Intermediate Hamiltonians for a charge screened by a Gaussian cloud

In the continuum in three dimensions, H = −½∇² + V(r) in atomic units, with V(r) = −erfc(0.005r)/r. Bound the lowest level E with ℓ = 2 and with ℓ = 3, by splitting off a solvable Coulomb Hamiltonian H₀ and projecting the rest on N functions. Errors, in brackets, are relative to the binding energy.

Bounds are rounded outwards (lower ones down, upper ones up), and the Sturmians' κ and Z in the safe direction. Errors come from the printed numbers; those marked "under" are worst cases, rounded up.

Write H = H₀ + W with W > 0. By Cauchy–Schwarz, W ≥ Σ|i⟩(B⁻¹)ᵢⱼ⟨j| for any N functions, where Bᵢⱼ = ⟨i|1/W|j⟩. Bazley takes H₀'s lowest eigenstates, so the levels are bounded below by those of an N×N matrix, but capped at the first level of H₀ that is left out. Ritz's upper bound uses ⟨i|W|j⟩ in place of B⁻¹. Integrals and eigenvalues are enclosed in interval arithmetic, and errors are measured from the middle of a validated node count's interval. The tables give that matrix's lowest eigenvalue, the cap, and the resulting bounds.

For ℓ = 2, −0.0499195756 < E < −0.0499195755, and the next level is between −0.02563170 and −0.02563168. The base potential −1/r leaves W = 1/r − erfc(0.005r)/r. H₀'s levels begin −1/18, −1/32 and −0.02, and its first two reduced radial functions are r³e^(−r/3) and (1 − r/12)r³e^(−r/4). In the first, ⟨1/W⟩ ≈ 177.43152403, whose inverse 0.005635977065 replaces ⟨W⟩ ≈ 0.00563598083. For N = 2, with normalized functions, B ≈ [[177.43152403, −0.137130588], [−0.137130588, 177.99025705]] and B⁻¹ ≈ [[0.005635980421, 4.34217761×10⁻⁶], [4.34217761×10⁻⁶, 0.005618288394]].
N | matrix's lowest | cap | lower | Ritz | lower, next level
1 | −0.04991957849 | −1/32 | −0.0499195785 (5.9×10⁻⁶%) | −0.04991957472 (1.7×10⁻⁶%) | −0.0313 (22%)
2 | −0.049919575911 | −0.02 | −0.04991957592 (7.4×10⁻⁷%) | −0.04991957550 (under 3×10⁻⁷%) | −0.025631711 (under 0.0002%)
3 | −0.049919575706 | −1/72 | −0.04991957571 (under 5×10⁻⁷%) | −0.04991957554 (under 2×10⁻⁷%) | −0.0256316934 (under 0.00006%)

Bound Coulomb states are not complete, but the Sturmians Sₙ, which are r³ e^(−κr) times Laguerre polynomials orthonormal in the weight 1/r, are. With a base −Z/r, they make H₀ + ½κ² diagonal, with entries κ(n + 3) − Z for n = 0, 1, …. Projecting W on Sₙ/r then proves E ≥ −½κ² if that diagonal plus B⁻¹ is positive, and no omitted entry is negative. Any Z ≥ 1 keeps W positive, and Z is taken about as large as the omitted entries allow. The Ritz column uses its own κ, at which −½κ² is its result. For N = 1, κ = 0.3159818 and Z = 1.26 give the entries −0.3120546 and 0.0039272, and B⁻¹ ≈ 0.31205471 lifts the first to 1.1×10⁻⁷. For N = 2, κ = 0.315973382 and Z = 1.57 give the entries −0.622079854, −0.306106472 and 0.00986691. Then B ≈ [[1.6057507953, 0.054719329373], [0.054719329373, 1.5654541620]], and the sum [[0.0014244681, −0.021794147], [−0.021794147, 0.33344759]] has determinant 6.1×10⁻¹⁰.
N | κ | Z | lower | Sturmian Ritz | time
1 | 0.3159818 | 1.26 | −0.0499223 (0.0055%) | −0.04976 (0.32%) | 90 ms
2 | 0.315973382 | 1.57 | −0.049919590 (0.000029%) | −0.04991874 (0.0017%) | 0.3 s
From below, these Sturmians don't beat the best result with three bound states.

For ℓ = 3, −0.0256249745 < E < −0.0256249744, and the next level is between −0.01441053 and −0.01441051. With the base −1/r, H₀'s levels begin −1/32, −0.02 and −1/72, and its first two reduced radial functions are r⁴e^(−r/4) and (1 − r/20)r⁴e^(−r/5). In the first, ⟨1/W⟩ ≈ 177.777353, whose inverse 0.0056250134 replaces ⟨W⟩ ≈ 0.005625037. For N = 2, with normalized functions, B ≈ [[177.777353, −0.349360874], [−0.349360874, 178.909177]] and B⁻¹ ≈ [[0.00562503503, 0.0000109841607], [0.0000109841607, 0.00558944965]].
N | matrix's lowest | cap | lower | Ritz | lower, next level
1 | −0.0256249866 | −0.02 | −0.025624987 (0.000049%) | −0.025624963 (0.000045%) | −0.0200 (39%)
2 | −0.02562497573 | −1/72 | −0.0256249758 (5.3×10⁻⁶%) | −0.02562497390 (2.1×10⁻⁶%) | −0.014410540 (under 0.0003%)
3 | −0.025624974891 | −1/98 | −0.02562497490 (1.8×10⁻⁶%) | −0.02562497430 (under 8×10⁻⁷%) | −0.0144105263 (under 0.0002%)

With Sturmians, the entries are κ(n + 4) − Z. For N = 1, κ = 0.226424 and Z = 1.13 give the entries −0.224304 and 0.00212, and B⁻¹ ≈ 0.22430426 lifts the first to 2.6×10⁻⁷. For N = 2, κ = 0.22638521 and Z = 1.35 give the entries −0.44445916, −0.21807395 and 0.00831126. Then B ≈ [[2.238513362, 0.1667731837], [0.1667731837, 2.148404213]], and the sum [[0.0048644724, −0.034879439], [−0.034879439, 0.25009538]] has determinant 6.8×10⁻⁹.
N | κ | Z | lower | Sturmian Ritz | time
1 | 0.226424 | 1.13 | −0.0256340 (0.035%) | −0.02531 (1.2%) | 90 ms
2 | 0.22638521 | 1.35 | −0.02562514 (0.00065%) | −0.0256182 (0.026%) | 0.3 s
From below, these Sturmians don't beat the best result with three bound states.